Extinction rate of a population with infection, coalescence and death by isolation

Each site of an infinite chain is empty (0) or holds a particle (1). Strings of adjacent sites change as follows:
1 → 0 at rate 1
10 → 11 and 01 → 11 at rate 0.5 each
11 → 10 and 11 → 01 at rate 0.5 each
010 → 000 at rate 1
Bound the gap α above the empty state: the supremum of the rates at which the mean particle number decays exponentially from every finite start.

Bounds are rounded outwards (lower ones down, upper ones up). Percentages come from the printed bounds.

Let [w] count the occurrences of a pattern w, with * for any site, and let a prime denote the expected rate of change. Empty sites can be eliminated, as in [10] = [1] − [11]. Then
[1]′ = −[1] − [111]
[11]′ = [1] − 4[11] + [1*1] − 2[111]
[1*1]′ = [11] − 4[1*1] + [1**1] − 2[1111]
[111]′ = [11] + [1*1] − 7[111] + 0.5[1*11] + 0.5[11*1] − 2[1111]

Lower bounds. These equations need not close. It is enough to find a combination F, at least a multiple of the particle number, with F′ ≤ −γF in every finite configuration; then α ≥ γ.
- F = [1] has F′ = −[1] − [111]. On the configurations 1, 11, 101, 111, 1001, 1011, 1101, 1111, −F′/F is 1.00, 1.00, 1.00, 1.33, 1.00, 1.00, 1.00, 1.50. In general −F′ − F = [111] ≥ 0, so α ≥ 1.
- F = 20[1] − [11] − [1*1] − 2[111] = 16[1] + 3[01] + [001] + 3[011] has F′ = −21[1] + [11] + [1*1] − 4[111] − [1**1] − [1*11] − [11*1] + 6[1111]. On the configurations 1, 11, 101, 111, 1001, 1011, 1101, 1111, −F′/F is 1.05, 1.05, 1.05, 1.16, 1.08, 1.09, 1.09, 1.18. In general −F′ − 1.05F = 0.05[11] + 0.05[101] + 3.15[111] + 3[0111] + [1001] + 2[1011] + 2[1101] ≥ 0, so α ≥ 1.05.

Upper bounds. Ending the process once its particles span more than 3 sites only speeds the decay. The shapes 1, 11, 101, 111 then have the generator G = [[−3,1,0,0], [3,−4,0,1], [4,0,−6,1], [0,3,2,−6]]. The vector f = (27, 46, 32, 43) has −Gf = (35, 60, 41, 56) ≤ 1.31f, so α ≤ 1.31. Widths 2, 4, 6, 9, 12 with f optimized give 1.70, 1.162, 1.089, 1.07604, 1.07534 (the last in 4 s).

An F with F′ ≥ −γF likewise gives α ≤ γ. Linear programs over the patterns up to each length, verified in integers, give:
length | α ≥ | α ≤ | seconds
1 | 1.000 | 2.00 | 0.2
2 | 1.000 | 1.44 | 0.2
3 | 1.060 | 1.172 | 0.2
4 | 1.07454 | 1.104 | 0.2
5 | 1.07521 | 1.0848 | 0.3
6 | 1.07528 | 1.0788 | 0.7
8 | 1.07529 | 1.07578 | 17

So 1.07529 ≤ α ≤ 1.07534, a width of 0.0046% of the upper bound. Counts of single sites reach 93% of the upper bound.